Weighted cluster bounds for the t–J model on the face-centred cubic lattice at n = 4/5

Spin-½ electrons move on an infinite three-dimensional lattice, and the operators c are projected so that no site is doubly occupied. The bond vectors, in the lattice basis, are (1,0,0), (0,1,0), (0,0,1), (1,0,−1), (1,−1,0), (0,1,−1). Each site has twelve bonds.

  H = Σ_bonds [−t T_ij + J(S_i·S_j − (1/4) n_i n_j)],

with T_ij = Σ_σ (c†_iσ c_jσ + h.c.), n_i = n_i↑ + n_i↓ and S_i the spin at i. Here t = 1 and J = 1.5. There are n = 4/5 electrons per site, and e is the ground-state energy per site. How well do clusters of 2 to 10 sites bound e from below?

Bounds are rounded outwards (lower ones down, upper ones up), and a tiny safety margin can shift even round values. Unless stated otherwise, gaps and percentages come from the printed numbers.

Single bonds. First write H as a sum of two-site operators h.
  6 per cell: h = −T_12 + 1.5 S_1·S_2 − 0.375 n_1 n_2. With N = 0 to 2 electrons the lowest levels are 0, −1 and −1.5.
A bond holds N = 8/5 on average, and the cheapest mixture has N = 1 and 2, with weights 2/5 and 3/5, so e ≥ 6 × [2/5 × (−1) + 3/5 × (−1.5)] = −7.8000.

Upper bounds come from trial states. Uncorrelated sites, filled at random, have energy −1.44. A Fermi sea with one fixed spin direction on each site (hardly any net spin) gives e ≤ −2.4933. Separate rods holding 13/24 of the bonds, in matrix-product states of bond dimension 120, give e ≤ −2.6492. A gap is the distance from a lower bound to −2.6492, relative to the energy −1.44 + 2.6492 = 1.2092 gained over the uncorrelated sites.

Anderson's clusters. Averaging a ground state over the lattice's symmetries keeps its energy and gives equivalent terms equal means. So if a cluster operator h has the same total coefficient, for each type of term, as one cell of H − μ Σ n_i, then e − 0.8μ = ⟨h⟩, which is at least the lowest level λ of h over all sectors of particle number and Sᶻ. Each bound has its own best μ, and a cluster's means refer to a mixture of the lowest states of h with the right density. The table gives the lower bound on e when each total is shared equally, and when the shares are optimized. Sites are named by position, so 100 is the site at (1,0,0).
row | sites | shape | bonds | largest sector | equal weights | optimized | gap | seconds
(a) | 000 001 010 | triangle | 3 | 6 | −6.0001 | −6.0001 | 277% | <0.1
(b) | 000 001 010 100 | complete graph | 6 | 12 | −4.9001 | −4.9001 | 186% | <0.1
(c) | 010 011 100 101 110 | four triangles | 8 | 30 | −5.2962 | −4.7630 | 175% | <0.1
(d) | 001 002 010 011 101 | five triangles | 8 | 30 | −4.7524 | −4.4726 | 151% | 0.1
(e) | 001 010 011 100 101 110 | eight triangles | 12 | 90 | −4.4554 | −4.4554 | 149% | <0.1
(f) | 011 012 021 101 110 111 | eight triangles | 11 | 90 | −4.4729 | −4.2492 | 132% | 0.1
(g) | 001 002 010 011 100 101 110 | eleven triangles | 15 | 210 | −4.3262 | −4.1941 | 128% | 0.3
(h) | 011 012 020 021 101 110 111 | ten triangles | 14 | 210 | −4.3925 | −4.0903 | 119% | 0.6
(i) | 002 003 011 012 101 102 110 111 | 14 triangles | 18 | 560 | −4.2345 | −4.1309 | 123% | 0.5
(j) | 010 011 012 020 021 101 110 111 | 13 triangles | 17 | 560 | −4.2916 | −3.9780 | 110% | 1
(k) | 000 001 002 010 011 020 100 101 110 | 17 triangles | 21 | 1680 | −4.1082 | −3.9589 | 108% | 1
(l) | 011 012 021 101 102 110 111 112 201 | 16 triangles | 20 | 1680 | −4.2126 | −3.8864 | 102% | 1
(m) | 001 002 010 011 012 100 101 102 110 111 | 20 triangles | 25 | 4200 | −4.2335 | −3.9119 | 104% | 4
(n) | 011 012 021 101 102 110 111 112 120 201 | 18 triangles | 23 | 4200 | −4.2426 | −3.7903 | 94% | 10
With equal weights (c), (m) and (n) each lose to some smaller cluster. Optimized, (h) with 7 sites beats every equal-weight row. At equal size, optimized (f) beats (e), (h) beats (g), (j) beats (i), (l) beats (k) and (n) beats (m) despite having fewer bonds.

Number the sites as listed, from 1. Row (c) has bonds 12 13 15 24 25 34 35 45. Its optimized weights, at μ = 0, round to
  h = −4.77(T_12 + T_13 + T_24 + T_34)/4 − 1.23(T_15 + T_25 + T_35 + T_45)/4 + 3.89(S_1·S_2 + S_1·S_3 + S_2·S_4 + S_3·S_4)/4 + 5.11(S_1·S_5 + S_2·S_5 + S_3·S_5 + S_4·S_5)/4 − 1.54(n_1 n_2 + n_1 n_3 + n_2 n_4 + n_3 n_4)/4 − 0.71(n_1 n_5 + n_2 n_5 + n_3 n_5 + n_4 n_5)/4 − 0.42(n_1 + n_2 + n_3 + n_4)/4 + 0.42 n_5.
With 0, 1, 2, … electrons the lowest levels are about 0.00, −2.61, −4.59, −4.35, −4.764, −4.50. The proved minimum gives e ≥ −4.7644. A separate certificate, not shown, has less rounded coefficients, and its own minimum over all particle numbers gives −4.7630.

Row (d) has bonds 12 13 14 15 24 25 34 45. Its optimized weights, at μ = 1.03, round to
  h = −3.75(T_12 + T_15 + T_24 + T_45)/4 − 2.01(T_13 + T_34)/2 + 0.07 T_14 − 0.31 T_25 + 4.98(S_1·S_2 + S_1·S_5 + S_2·S_4 + S_4·S_5)/4 + 1.33(S_1·S_3 + S_3·S_4)/2 + 2.05 S_1·S_4 + 0.64 S_2·S_5 − 1.66(n_1 n_2 + n_1 n_5 + n_2 n_4 + n_4 n_5)/4 − 3.05(n_1 n_3 + n_3 n_4)/2 + 1.43 n_1 n_4 + 1.03 n_2 n_5 − 0.31(n_1 + n_4)/2 − 2.34(n_2 + n_5)/2 + 1.62 n_3.
The levels are about 0.00, −2.94, −5.296, −5.296, −5.302, −5.298. The proved minimum gives e ≥ −5.3018 + 1.03 × 0.8 = −4.4778. A separate certificate with less rounded coefficients gives −4.4726.

Row (f) has bonds 12 13 14 15 16 23 26 36 45 46 56. Its optimized weights, at μ = 0.79, round to
  h = −6.08(T_12 + T_13 + T_14 + T_15 + T_26 + T_36 + T_46 + T_56)/8 + 0.16 T_16 − 0.08(T_23 + T_45)/2 + 6.55(S_1·S_2 + S_1·S_3 + S_1·S_4 + S_1·S_5 + S_2·S_6 + S_3·S_6 + S_4·S_6 + S_5·S_6)/8 + 1.8 S_1·S_6 + 0.65(S_2·S_3 + S_4·S_5)/2 − 6.96(n_1 n_2 + n_1 n_3 + n_1 n_4 + n_1 n_5 + n_2 n_6 + n_3 n_6 + n_4 n_6 + n_5 n_6)/8 + 1.75 n_1 n_6 + 2.96(n_2 n_3 + n_4 n_5)/2 + 0.59(n_1 + n_6)/2 − 1.38(n_2 + n_3 + n_4 + n_5)/4.
The levels are about 0.00, −2.16, −4.16, −4.79, −4.884, −4.882, −4.884. The proved minimum gives e ≥ −4.8842 + 0.79 × 0.8 = −4.2522. A separate certificate with less rounded coefficients gives −4.2492.

Row (l) has bonds 12 13 14 16 17 23 25 27 28 37 45 46 47 49 57 58 59 67 78 79. In its certificate, at μ = 0.01, h is the sum over rows of the coefficient times the average of the operators.
operators | equal share | mean at equal shares (uncertified) | optimized coefficient, rounded
T_ij, total −6:
  T_12, T_14, T_25, T_45 | 1/5 | 0.29 | −1.54
  T_13, T_16, T_23, T_28, T_46, T_49, T_58, T_59 | 2/5 | 0.31 | −0.99
  T_17, T_27, T_47, T_57 | 1/5 | 0.14 | −1.9
  T_37, T_67, T_78, T_79 | 1/5 | 0.17 | −1.57
S_i·S_j, total 9:
  S_1·S_2, S_1·S_4, S_2·S_5, S_4·S_5 | 1/5 | −0.06 | 1
  S_1·S_3, S_1·S_6, S_2·S_3, S_2·S_8, S_4·S_6, S_4·S_9, S_5·S_8, S_5·S_9 | 2/5 | −0.26 | 1.53
  S_1·S_7, S_2·S_7, S_4·S_7, S_5·S_7 | 1/5 | 0.04 | 3.52
  S_3·S_7, S_6·S_7, S_7·S_8, S_7·S_9 | 1/5 | −0.19 | 2.95
n_i n_j, total −2.25:
  n_1 n_2, n_1 n_4, n_2 n_5, n_4 n_5 | 1/5 | 0.60 | −1.55
  n_1 n_3, n_1 n_6, n_2 n_3, n_2 n_8, n_4 n_6, n_4 n_9, n_5 n_8, n_5 n_9 | 2/5 | 0.62 | 1.11
  n_1 n_7, n_2 n_7, n_4 n_7, n_5 n_7 | 1/5 | 0.65 | −0.55
  n_3 n_7, n_6 n_7, n_7 n_8, n_7 n_9 | 1/5 | 0.68 | −1.26
n_i, total −0.01:
  n_1, n_2, n_4, n_5 | 4/9 | 0.78 | 0.02
  n_3, n_6, n_8, n_9 | 4/9 | 0.81 | −0.42
  n_7 | 1/9 | 0.82 | 0.39
The levels are about 0.00, −1.57, −2.96, −3.25, −3.62, −3.76, −3.895, −3.895, −3.891, −3.894. The proved minimum gives e ≥ −3.8948 + 0.01 × 0.8 = −3.8868. A separate certificate with less rounded coefficients gives −3.8864. Equal weights let ⟨S_1·S_7⟩ exceed ⟨S_1·S_3⟩ by 0.30, and the optimum brings both to about −0.12.

Reweighting (l) gains 0.3262, or 21% of its gap at equal weights. By the unrounded bounds of separate runs, reweighting only S_i·S_j gives 88% of that gain, only T_ij gives 9%, only n_i n_j gives 3% and only n_i gives 1%. Reweighting all but S_i·S_j gives 36%, all but T_ij gives 90%, all but n_i n_j gives 96% and all but n_i gives over 99%.

The gap 1.2372 of (l) splits among the terms of H by the difference of their uncertified means:
term | coefficient per site | mean in the bound | in the best trial state | part of the gap
T_ij | −6 | 0.22928 | 0.10965 | 0.7178
S_i·S_j | 9 | −0.11859 | −0.06284 | 0.5018
n_i n_j | −2.25 | 0.64145 | 0.63367 | 0.0175
These approximate parts add up to 1.2371.

Result: −3.7903 ≤ e ≤ −2.6492, a gap of 94%. The lower bound comes from row (n), by a separate certificate that is not shown. The best mean-field energy found, −2.4933, is too high by 0.1559 to 1.2970.